Which empty orbitals to use in a restricted T2′ condition

Example 1: VH₆⁻ (singlet), in 6-31G

VH₆⁻, octahedral at the metal. Its nuclei are fixed at these points, in Å:
V 0 0 0
H2 0 0 1.68
H3 0 0 −1.68
H4 0 1.68 0
H5 0 −1.68 0
H6 −1.68 0 0
H7 1.68 0 0
We keep 12 electrons in 30 localized RHF/6-31G orbitals, and freeze 18 core electrons. Filled in Hartree–Fock: 1 = σ(V–H2), 2 = σ(V–H3), 3 = σ(V–H4), 4 = σ(V–H5), 5 = σ(V–H6), 6 = σ(V–H7). Empty: 7 = dxy(V), 8 = dyz(V), 9 = dxz(V), 10 = s(V), 11 = σ*(H2–V–H3), 12 = dx²−y²(V) + s(H4) + s(H5) − s(H6) − s(H7). Outer (empty, and beyond the valence shells): 13–24 = s, px, py, pz, px′, py′, pz′, dxy, dyz, dz², dxz, dx²−y² on V; 25 = s on H2; 26 = s on H3; 27 = s on H4; 28 = s on H5; 29 = s on H6; 30 = s on H7.

H is the Hamiltonian in these orbitals, defined by its integrals rounded to doubles, and E₀ is its lowest singlet energy, in this finite basis and not the continuum. Energies are in millihartree, measured from the Hartree–Fock energy, rounded to −945.96413 hartree. Hartree–Fock means the solution that our iterations reach, which need not be the lowest. Bounds are proved, rounding errors included, and other numbers are only computed. The bounds are rounded outwards, and the windows between them come from the printed numbers. A solve can stop short of its optimum, usually by under 0.1 millihartree, so two solves of the same program can differ slightly.

A lower bound L comes from a semidefinite program that writes H − L as a sum of squares, plus terms that vanish at this electron number and spin. The P, Q and G conditions supply the squares O†O in which O is a sum of terms a_p a_q (P), of terms a†_p a†_q (Q), or of terms a†_p a_q and a constant (G). The T2′ condition supplies (C + u)†(C + u) + (C + v)(C + v)†, whose three-body parts cancel. Here C is a sum of cubic terms a†_p a_q a_r, and u and v are sums of single annihilators. We use the doublet part of T2′, in which C has spin ½ and is a sum of terms E_pq a_r, where E_pq = a†_p↑ a_q↑ + a†_p↓ a_q↓. The dual program minimizes the energy over one- and two-electron density matrices that give the vanishing terms a zero mean and no allowed square a negative one. No real state need have these relaxed density matrices. A square's mean is a quadratic form in its coefficients, so each condition says that this form's matrix has no negative eigenvalue. To write it, we normal-order the terms with respect to Hartree–Fock, and count distinct products of spin-orbital operators as orthonormal.

An upper bound comes from a trial state, for which we try two or more choices of orbitals and starting point, suggested by a rough solve with T2′, and keep the most promising. Apart from the bound, we compute the state's second-order perturbation correction, from a random sample of its terms if there are too many to sum.

A selected-CI trial state of about 1 million determinants in natural orbitals gives E₀ ≤ −210.7, and second-order perturbation theory would lower its energy by 2.2. P, Q and G give E₀ ≥ −290.5, so the window between the bounds is 79.8 wide.

The whole T2′ matrix has rows for 30³ = 27000 index triples pqr. To keep it small, we allow only the triples with all three indices among the 6 occupied orbitals and k of the 24 empty ones, with any u and v. Rotating the empty orbitals among themselves changes neither E₀ nor the bound from P, Q and G, but it does change this restricted bound. So we compare several ways to choose and order them. For each we list the first few by their main components, with their Fock energies and their occupations in the trial state, which has 0.376 electrons in all the empty orbitals. Then for each k we give the share of those electrons that the k orbitals hold, from their unrounded occupations, and the lowest and fifth-lowest eigenvalues of the restricted matrix at the relaxed density matrices of P, Q and G. These are in thousandths. A negative eigenvalue is a violation, and any above −0.05 is shown as 0.

Canonical orbitals diagonalize the spin-averaged Fock matrix, lowest first.
number | main components | Fock energy | occupation
1 | 0.91 outer pz′(V) + 0.40 outer pz(V) | 264 | 0.008
2 | 0.91 outer py′(V) + 0.40 outer py(V) | 264 | 0.008
3 | 0.91 outer px′(V) + 0.40 outer px(V) | 264 | 0.008
4 | 0.79 outer s(V) + 0.55 s(V) | 266 | 0.004
5 | dxy(V) | 271 | 0.008
6 | dxz(V) | 271 | 0.008
7 | dyz(V) | 271 | 0.008
8 | 0.95 σ*(H2–V–H3) | 276 | 0.112
Restricted to the first k of these:
k | triples | share of the electrons | lowest eigenvalue | fifth | E₀ ≥ | gain
3 | 729 | 6.4% | −5.7 | −0.4 | −290.5 | 0.0
8 | 2744 | 43% | −61.1 | −29.0 | −280.3 | 10.2
12 | 5832 | 82% | −77.5 | −43.0 | −257.6 | 32.9
17 | 12167 | 93% | −85.0 | −48.8 | −241.5 | 49.0
19 | 15625 | 94% | −86.1 | −49.8 | −234.9 | 55.6

Bare-core orbitals diagonalize the one-electron Hamiltonian in the field of just the nuclei and any frozen core, lowest first.
number | main components | Fock energy | occupation
1 | 0.95 dyz(V) − 0.30 outer dyz(V) | 384 | 0.006
2 | 0.95 dxz(V) − 0.30 outer dxz(V) | 384 | 0.006
3 | 0.95 dxy(V) − 0.30 outer dxy(V) | 384 | 0.006
4 | 0.91 [dx²−y²(V) + s(H4) + s(H5) − s(H6) − s(H7)] − 0.42 outer dx²−y²(V) | 537 | 0.108
5 | 0.90 σ*(H2–V–H3) + 0.42 outer dz²(V) | 537 | 0.108
6 | 0.95 outer dyz(V) + 0.30 dyz(V) | 1294 | 0.003
7 | 0.95 outer dxz(V) + 0.30 dxz(V) | 1294 | 0.003
8 | 0.95 outer dxy(V) + 0.30 dxy(V) | 1294 | 0.003
Restricted to the first k of these:
k | triples | share of the electrons | lowest eigenvalue | fifth | E₀ ≥ | gain
3 | 729 | 5.1% | −34.5 | −18.7 | −288.7 | 1.8
8 | 2744 | 65% | −63.7 | −29.7 | −265.6 | 24.9
12 | 5832 | 80% | −75.0 | −39.7 | −248.5 | 42.0
17 | 12167 | 95% | −87.1 | −51.3 | −229.2 | 61.3
19 | 15625 | 98% | −88.6 | −52.5 | −223.8 | 66.7

MP2 natural orbitals diagonalize the density matrix of MP2's double excitations, most occupied first.
number | main components | Fock energy | occupation
1 | 0.98 σ*(H2–V–H3) | 333 | 0.120
2 | 0.98 [dx²−y²(V) + s(H4) + s(H5) − s(H6) − s(H7)] | 333 | 0.120
3 | 0.82 s(V) − 0.58 outer s(V) | 887 | 0.017
4 | 0.72 outer px(V) − 0.48 outer s(H6) + 0.48 outer s(H7) | 805 | 0.019
5 | 0.72 outer py(V) + 0.48 outer s(H4) − 0.48 outer s(H5) | 805 | 0.019
6 | 0.72 outer pz(V) + 0.48 outer s(H2) − 0.48 outer s(H3) | 805 | 0.019
7 | 0.87 outer pz′(V) − 0.43 outer pz(V) | 478 | 0.005
8 | 0.87 outer py′(V) − 0.43 outer py(V) | 478 | 0.005
Restricted to the first k of these:
k | triples | share of the electrons | lowest eigenvalue | fifth | E₀ ≥ | gain
3 | 729 | 68% | −32.6 | −22.3 | −283.0 | 7.5
8 | 2744 | 86% | −45.8 | −28.0 | −272.3 | 18.2
12 | 5832 | 92% | −55.9 | −38.7 | −256.4 | 34.1
17 | 12167 | 97% | −65.4 | −44.0 | −233.2 | 57.3
19 | 15625 | 98% | −66.1 | −45.0 | −230.6 | 59.9

The trial state's natural orbitals diagonalize its density matrix, most occupied first.
number | main components | Fock energy | occupation
1 | 0.87 [dx²−y²(V) + s(H4) + s(H5) − s(H6) − s(H7)] − 0.48 σ*(H2–V–H3) | 334 | 0.120
2 | 0.87 σ*(H2–V–H3) + 0.48 [dx²−y²(V) + s(H4) + s(H5) − s(H6) − s(H7)] | 334 | 0.120
3 | 0.77 outer pz(V) + 0.41 outer s(H2) − 0.41 outer s(H3) | 723 | 0.019
4 | 0.68 outer py(V) + 0.37 outer s(H4) − 0.37 outer s(H5) | 724 | 0.019
5 | 0.70 outer px(V) − 0.38 outer s(H6) + 0.38 outer s(H7) | 724 | 0.019
6 | 0.93 s(V) − 0.35 outer s(V) | 901 | 0.018
7 | 0.72 dxz(V) − 0.52 dxy(V) − 0.42 dyz(V) | 303 | 0.008
8 | 0.66 dxz(V) + 0.52 dxy(V) + 0.50 dyz(V) | 304 | 0.008
Restricted to the first k of these:
k | triples | share of the electrons | lowest eigenvalue | fifth | E₀ ≥ | gain
3 | 729 | 69% | −35.0 | −22.1 | −282.6 | 7.9
8 | 2744 | 88% | −61.3 | −39.2 | −264.1 | 26.4
12 | 5832 | 94% | −81.4 | −47.9 | −247.2 | 43.3
17 | 12167 | 98% | −84.2 | −50.0 | −232.5 | 58.0
19 | 15625 | 99% | −87.5 | −52.6 | −226.4 | 64.1

Excess orbitals diagonalize the relaxed density matrix of P, Q and G minus the trial state's, largest first.
number | main components | Fock energy | occupation
1 | 0.75 dyz(V) − 0.66 dxy(V) | 275 | 0.007
2 | 0.69 dxz(V) + 0.52 dxy(V) + 0.50 dyz(V) | 275 | 0.008
3 | 0.72 dxz(V) − 0.54 dxy(V) − 0.44 dyz(V) | 275 | 0.008
4 | 0.86 σ*(H2–V–H3) + 0.48 [dx²−y²(V) + s(H4) + s(H5) − s(H6) − s(H7)] | 329 | 0.114
5 | 0.86 [dx²−y²(V) + s(H4) + s(H5) − s(H6) − s(H7)] − 0.48 σ*(H2–V–H3) | 329 | 0.114
6 | 0.68 outer px(V) + 0.44 outer py(V) + 0.36 outer px′(V) | 459 | 0.017
7 | 0.66 outer py(V) − 0.45 outer px(V) + 0.35 outer py′(V) | 458 | 0.017
8 | 0.79 outer pz(V) + 0.42 outer pz′(V) − 0.26 outer s(H3) | 458 | 0.017
Restricted to the first k of these:
k | triples | share of the electrons | lowest eigenvalue | fifth | E₀ ≥ | gain
3 | 729 | 6.0% | −39.7 | −22.3 | −288.2 | 2.3
8 | 2744 | 80% | −74.5 | −40.2 | −263.9 | 26.6
12 | 5832 | 89% | −81.7 | −47.8 | −251.7 | 38.8
17 | 12167 | 93% | −86.4 | −51.6 | −237.4 | 53.1
19 | 15625 | 95% | −87.0 | −52.0 | −234.0 | 56.5

All triples give E₀ ≥ −219.0, a window of 8.3, which is a gain of 71.5. As shares of that gain:
k | share of the triples | best orbitals | worst
3 | 2.7% | the trial state's natural, 11% | canonical, 0.0%
8 | 10% | excess, 37% | canonical, 14%
12 | 22% | the trial state's natural, 61% | canonical, 46%
17 | 45% | bare-core, 86% | canonical, 69%
19 | 58% | bare-core, 93% | canonical, 78%

Example 2: aminoborane with the three bonds at N each 40° out of plane, in 6-31G

The definitions and methods carry over from above, with every symbol now referring to this example.

Aminoborane (BH₄N, SMILES BN), with the three bonds at N each 40° out of plane. Its nuclei are fixed at these points, in Å:
B −0.626 −0.312 0
N 0.51 0.466 0
H3 −1.094 −0.632 1.025
H4 −1.094 −0.632 −1.025
H5 0.874 −0.219 −0.641
H6 0.874 −0.219 0.641
We keep 12 electrons in 24 localized RHF/6-31G orbitals, and freeze 4 core electrons. Filled in Hartree–Fock: 1 = σ(B–N), 2 = σ(B–H3), 3 = σ(B–H4), 4 = sp(N), 5 = σ(N–H5), 6 = σ(N–H6). Empty: 7 = p(B), 8 = σ*(B–N), 9 = σ*(B–H3), 10 = σ*(B–H4), 11 = σ*(N–H5), 12 = σ*(N–H6). Outer (empty, and beyond the valence shells): 13–16 = s, px, py, pz on B; 17–20 = s, px, py, pz on N; 21 = s on H3; 22 = s on H4; 23 = s on H5; 24 = s on H6.

Energies are in millihartree, measured from the Hartree–Fock energy, rounded to −81.33245 hartree.

A selected-CI trial state of about 1 million determinants in localized orbitals gives E₀ ≤ −194.4, and second-order perturbation theory would lower its energy by 1.0. P, Q and G give E₀ ≥ −249.0, so the window between the bounds is 54.6 wide.

The whole T2′ matrix has rows for 24³ = 13824 index triples pqr. To keep it small, we allow only the triples with all three indices among the 6 occupied orbitals and k of the 18 empty ones, with any u and v. Rotating the empty orbitals among themselves changes neither E₀ nor the bound from P, Q and G, but it does change this restricted bound. So we compare several ways to choose and order them. For each we list the first few by their main components, with their Fock energies and their occupations in the trial state, which has 0.185 electrons in all the empty orbitals.

Canonical orbitals diagonalize the spin-averaged Fock matrix, lowest first.
number | main components | Fock energy | occupation
1 | 0.95 p(B) | 121 | 0.027
2 | 0.53 σ*(N–H6) + 0.53 σ*(N–H5) − 0.33 σ*(B–N) | 207 | 0.012
3 | 0.57 σ*(N–H5) − 0.57 σ*(N–H6) − 0.36 outer s(H5) | 279 | 0.020
4 | 0.55 σ*(B–H3) + 0.55 σ*(B–H4) − 0.32 outer s(H3) | 313 | 0.012
5 | 0.57 σ*(B–N) + 0.46 outer py(B) + 0.43 outer px(B) | 375 | 0.011
6 | 0.53 σ*(B–H4) − 0.53 σ*(B–H3) + 0.40 outer s(H3) | 406 | 0.013
7 | 0.92 outer pz(B) | 603 | 0.006
Restricted to the first k of these:
k | triples | share of the electrons | lowest eigenvalue | fifth | E₀ ≥ | gain
3 | 729 | 32% | −9.4 | −4.1 | −247.4 | 1.6
7 | 2197 | 54% | −13.8 | −7.8 | −241.3 | 7.7
10 | 4096 | 64% | −20.1 | −10.8 | −234.1 | 14.9
12 | 5832 | 75% | −21.8 | −13.1 | −227.4 | 21.6
15 | 9261 | 91% | −25.5 | −18.1 | −214.2 | 34.8

Localized orbitals are those listed above, valence before outer, and then by falling occupation in the trial state.
number | main components | Fock energy | occupation
1 | p(B) | 171 | 0.030
2 | σ*(N–H5) | 558 | 0.027
3 | σ*(N–H6) | 558 | 0.027
4 | σ*(B–N) | 672 | 0.021
5 | σ*(B–H3) | 693 | 0.018
6 | σ*(B–H4) | 693 | 0.018
7 | outer py(N) | 1140 | 0.007
Restricted to the first k of these:
k | triples | share of the electrons | lowest eigenvalue | fifth | E₀ ≥ | gain
3 | 729 | 46% | −13.7 | −8.3 | −243.8 | 5.2
7 | 2197 | 81% | −23.0 | −16.8 | −226.6 | 22.4
10 | 4096 | 88% | −24.7 | −18.6 | −216.9 | 32.1
12 | 5832 | 92% | −25.8 | −19.0 | −213.4 | 35.6
15 | 9261 | 96% | −28.3 | −20.5 | −207.0 | 42.0

Bare-core orbitals diagonalize the one-electron Hamiltonian in the field of just the nuclei and any frozen core, lowest first.
number | main components | Fock energy | occupation
1 | 0.52 σ*(B–N) + 0.47 p(B) − 0.40 σ*(N–H6) | 768 | 0.025
2 | 0.76 σ*(B–N) + 0.37 σ*(N–H5) + 0.37 σ*(N–H6) | 850 | 0.026
3 | 0.64 σ*(N–H5) − 0.64 σ*(N–H6) + 0.35 outer pz(N) | 802 | 0.031
4 | 0.75 p(B) + 0.37 σ*(N–H6) + 0.37 σ*(N–H5) | 491 | 0.022
5 | 0.64 σ*(B–H3) − 0.64 σ*(B–H4) − 0.28 outer pz(B) | 732 | 0.016
6 | 0.64 outer py(N) + 0.58 outer s(N) + 0.40 outer py(B) | 995 | 0.009
7 | 0.82 outer px(N) | 821 | 0.008
Restricted to the first k of these:
k | triples | share of the electrons | lowest eigenvalue | fifth | E₀ ≥ | gain
3 | 729 | 44% | −7.6 | −5.9 | −244.8 | 4.2
7 | 2197 | 74% | −18.0 | −14.4 | −227.0 | 22.0
10 | 4096 | 89% | −22.8 | −17.6 | −214.7 | 34.3
12 | 5832 | 92% | −25.9 | −18.9 | −209.8 | 39.2
15 | 9261 | 97% | −28.4 | −20.5 | −202.4 | 46.6

MP2 natural orbitals diagonalize the density matrix of MP2's double excitations, most occupied first.
number | main components | Fock energy | occupation
1 | 0.73 p(B) − 0.40 outer py(N) − 0.34 σ*(N–H5) | 510 | 0.033
2 | 0.65 σ*(N–H6) − 0.65 σ*(N–H5) | 631 | 0.032
3 | 0.75 σ*(B–N) + 0.35 σ*(N–H5) + 0.35 σ*(N–H6) | 796 | 0.026
4 | 0.58 σ*(B–N) − 0.49 σ*(N–H6) − 0.49 σ*(N–H5) | 739 | 0.019
5 | 0.68 σ*(B–H3) + 0.68 σ*(B–H4) | 647 | 0.018
6 | 0.65 σ*(B–H4) − 0.65 σ*(B–H3) | 641 | 0.017
7 | 0.50 outer px(N) + 0.50 p(B) + 0.47 outer py(N) | 704 | 0.010
Restricted to the first k of these:
k | triples | share of the electrons | lowest eigenvalue | fifth | E₀ ≥ | gain
3 | 729 | 49% | −8.2 | −7.1 | −245.3 | 3.7
7 | 2197 | 84% | −20.6 | −15.7 | −224.9 | 24.1
10 | 4096 | 93% | −26.2 | −18.8 | −214.4 | 34.6
12 | 5832 | 97% | −28.0 | −20.0 | −208.4 | 40.6
15 | 9261 | 99% | −28.9 | −21.4 | −202.2 | 46.8

All triples give E₀ ≥ −197.0, a window of 2.6, which is a gain of 52.0. As shares of that gain:
k | share of the triples | best orbitals | worst
3 | 5.3% | localized, 10% | canonical, 3.1%
7 | 16% | MP2 natural, 46% | canonical, 15%
10 | 30% | MP2 natural, 67% | canonical, 29%
12 | 42% | MP2 natural, 78% | canonical, 42%
15 | 67% | MP2 natural, 90% | canonical, 67%

Example 3: peroxynitrous acid with its O1–O2–N–O4 dihedral at 30°, in 6-31G

The definitions and methods carry over from above, with every symbol now referring to this example.

Peroxynitrous acid (HNO₃, SMILES OON=O, with its heavy atoms numbered from the left), turned about its O2–N bond so that the dihedral O1–O2–N–O4 is 30° (from 0°). Its nuclei are fixed at these points, in Å:
O1 0.049 0.48 −1.491
O2 −0.073 −0.621 −0.39
N 0.109 −0.435 0.796
O4 −0.052 0.524 1.47
H −0.158 −0.018 −2.288
We keep 24 electrons in 34 localized RHF/6-31G orbitals, and freeze 8 core electrons. Filled in Hartree–Fock: 1 = sp(O1), 2 = p(O1), 3 = σ(O1–O2), 4 = σ(O1–H), 5 = sp(O2), 6 = p(O2), 7 = σ(O2–N), 8 = sp(N), 9 = σ(N–O4), 10 = π(N–O4), 11 = sp(O4), 12 = p(O4). Empty: 13 = σ*(O1–O2), 14 = σ*(O1–H), 15 = σ*(O2–N), 16 = σ*(N–O4), 17 = π*(N–O4). Outer (empty, and beyond the valence shells): 18–21 = s, px, py, pz on O1; 22–25 = s, px, py, pz on O2; 26–29 = s, px, py, pz on N; 30–33 = s, px, py, pz on O4; 34 = s on H.

Energies are in millihartree, measured from the Hartree–Fock energy, rounded to −279.20105 hartree.

A selected-CI trial state of about 1 million determinants in localized orbitals gives E₀ ≤ −520.9, and second-order perturbation theory would lower its energy by 17.2. P, Q and G give E₀ ≥ −704.3, so the window between the bounds is 183.4 wide.

The whole T2′ matrix has rows for 34³ = 39304 index triples pqr. To keep it small, we allow only the triples with all three indices among the 12 occupied orbitals and k of the 22 empty ones, with any u and v. Rotating the empty orbitals among themselves changes neither E₀ nor the bound from P, Q and G, but it does change this restricted bound. So we compare several ways to choose and order them. For each we list the first few by their main components, with their Fock energies and their occupations in the trial state, which has 0.470 electrons in all the empty orbitals.

Canonical orbitals diagonalize the spin-averaged Fock matrix, lowest first.
number | main components | Fock energy | occupation
1 | 0.69 σ*(O1–O2) − 0.67 π*(N–O4) | 59 | 0.133
2 | 0.72 π*(N–O4) + 0.60 σ*(O1–O2) | 127 | 0.109
3 | 0.79 σ*(O1–H) − 0.48 outer s(H) − 0.30 σ*(O1–O2) | 206 | 0.025
4 | 0.68 σ*(O2–N) − 0.60 σ*(N–O4) − 0.29 outer s(N) | 432 | 0.032
5 | 0.53 σ*(N–O4) + 0.50 σ*(O2–N) + 0.46 outer pz(N) | 617 | 0.018
6 | 0.54 outer pz(N) − 0.53 outer py(N) − 0.36 outer pz(O1) | 839 | 0.009
7 | 0.92 outer px(N) + 0.26 outer px(O2) | 878 | 0.008
8 | 0.66 outer py(N) − 0.49 outer s(N) − 0.27 σ*(O2–N) | 918 | 0.012
Restricted to the first k of these:
k | triples | share of the electrons | lowest eigenvalue | fifth | E₀ ≥ | gain
4 | 4096 | 64% | −35.6 | −20.5 | −690.0 | 14.3
8 | 8000 | 73% | −43.5 | −28.3 | −667.2 | 37.1
12 | 13824 | 85% | −50.5 | −34.7 | −641.5 | 62.8
15 | 19683 | 91% | −54.3 | −38.7 | −622.5 | 81.8
18 | 27000 | 96% | −57.5 | −41.5 | −597.4 | 106.9

Localized orbitals are those listed above, valence before outer, and then by falling occupation in the trial state.
number | main components | Fock energy | occupation
1 | σ*(O1–O2) | 161 | 0.145
2 | π*(N–O4) | 127 | 0.115
3 | σ*(O2–N) | 618 | 0.039
4 | σ*(N–O4) | 710 | 0.031
5 | σ*(O1–H) | 464 | 0.023
6 | outer px(O1) | 1134 | 0.016
7 | outer px(O2) | 1179 | 0.011
8 | outer pz(O4) | 1201 | 0.010
Restricted to the first k of these:
k | triples | share of the electrons | lowest eigenvalue | fifth | E₀ ≥ | gain
4 | 4096 | 70% | −39.8 | −26.0 | −677.1 | 27.2
8 | 8000 | 83% | −46.3 | −30.0 | −661.6 | 42.7
12 | 13824 | 90% | −50.5 | −34.3 | −641.4 | 62.9
15 | 19683 | 94% | −53.3 | −37.1 | −613.7 | 90.6
18 | 27000 | 97% | −57.0 | −41.6 | −587.8 | 116.5

Exchange orbitals diagonalize the exchange operator of the occupied orbitals that aren't frozen, largest first.
number | main components | Fock energy | occupation
1 | 0.95 σ*(O1–O2) | 218 | 0.149
2 | 0.94 π*(N–O4) | 284 | 0.111
3 | 0.70 σ*(O2–N) − 0.66 σ*(N–O4) | 634 | 0.039
4 | 0.71 σ*(N–O4) + 0.64 σ*(O2–N) | 892 | 0.029
5 | 0.88 σ*(O1–H) + 0.30 outer s(H) | 870 | 0.024
6 | 0.81 outer px(O1) + 0.47 outer px(O2) | 1070 | 0.017
7 | 0.67 outer s(O2) + 0.51 outer s(O1) − 0.26 outer pz(O4) | 1316 | 0.011
8 | 0.87 outer s(O4) | 1397 | 0.009
Restricted to the first k of these:
k | triples | share of the electrons | lowest eigenvalue | fifth | E₀ ≥ | gain
4 | 4096 | 70% | −34.9 | −22.2 | −679.7 | 24.6
8 | 8000 | 83% | −41.1 | −27.0 | −663.7 | 40.6
12 | 13824 | 91% | −46.8 | −33.0 | −630.2 | 74.1
15 | 19683 | 96% | −51.8 | −38.3 | −599.1 | 105.2
18 | 27000 | 98% | −55.8 | −40.7 | −574.7 | 129.6

Bare-core orbitals diagonalize the one-electron Hamiltonian in the field of just the nuclei and any frozen core, lowest first.
number | main components | Fock energy | occupation
1 | 0.91 σ*(O2–N) − 0.31 σ*(N–O4) | 653 | 0.043
2 | 0.95 σ*(O1–O2) | 356 | 0.131
3 | 0.94 π*(N–O4) | 321 | 0.110
4 | 0.91 σ*(N–O4) + 0.31 σ*(O2–N) | 882 | 0.031
5 | 0.53 outer py(O2) + 0.48 outer s(O2) + 0.36 outer pz(O1) | 1154 | 0.008
6 | 0.86 outer px(O2) + 0.37 outer px(N) | 1055 | 0.013
7 | 0.51 σ*(O1–H) + 0.48 outer pz(O2) + 0.45 outer py(O1) | 1171 | 0.014
8 | 0.54 σ*(O1–H) − 0.42 outer s(N) + 0.42 outer pz(O1) | 1150 | 0.014
Restricted to the first k of these:
k | triples | share of the electrons | lowest eigenvalue | fifth | E₀ ≥ | gain
4 | 4096 | 67% | −31.4 | −20.5 | −680.3 | 24.0
8 | 8000 | 77% | −37.8 | −25.6 | −659.4 | 44.9
12 | 13824 | 86% | −44.1 | −31.8 | −629.9 | 74.4
15 | 19683 | 93% | −48.4 | −36.0 | −602.6 | 101.7
18 | 27000 | 98% | −57.0 | −42.1 | −577.6 | 126.7

The trial state's natural orbitals diagonalize its density matrix, most occupied first.
number | main components | Fock energy | occupation
1 | 0.94 σ*(O1–O2) − 0.27 π*(N–O4) | 128 | 0.153
2 | 0.96 π*(N–O4) + 0.25 σ*(O1–O2) | 175 | 0.114
3 | 0.82 σ*(O2–N) − 0.51 σ*(N–O4) | 578 | 0.040
4 | 0.83 σ*(N–O4) + 0.49 σ*(O2–N) | 849 | 0.029
5 | 0.93 σ*(O1–H) | 670 | 0.025
6 | 0.89 outer px(O1) + 0.38 outer px(O2) | 1065 | 0.017
7 | 0.69 outer pz(O4) − 0.47 outer py(O4) + 0.33 outer pz(N) | 1078 | 0.012
8 | 0.60 outer py(O2) + 0.47 outer py(N) − 0.38 outer s(O2) | 1041 | 0.012
Restricted to the first k of these:
k | triples | share of the electrons | lowest eigenvalue | fifth | E₀ ≥ | gain
4 | 4096 | 71% | −39.8 | −26.0 | −678.4 | 25.9
8 | 8000 | 86% | −46.8 | −31.2 | −660.1 | 44.2
12 | 13824 | 94% | −52.5 | −37.2 | −630.6 | 73.7
15 | 19683 | 97% | −56.1 | −40.3 | −597.7 | 106.6
18 | 27000 | 99% | −59.1 | −42.8 | −572.7 | 131.6

All triples give E₀ ≥ −554.0, a window of 33.1, which is a gain of 150.3. As shares of that gain:
k | share of the triples | best orbitals | worst
4 | 10% | localized, 18% | canonical, 9.5%
8 | 20% | bare-core, 30% | canonical, 25%
12 | 35% | bare-core, 50% | canonical, 42%
15 | 50% | the trial state's natural, 71% | canonical, 54%
18 | 69% | the trial state's natural, 88% | canonical, 71%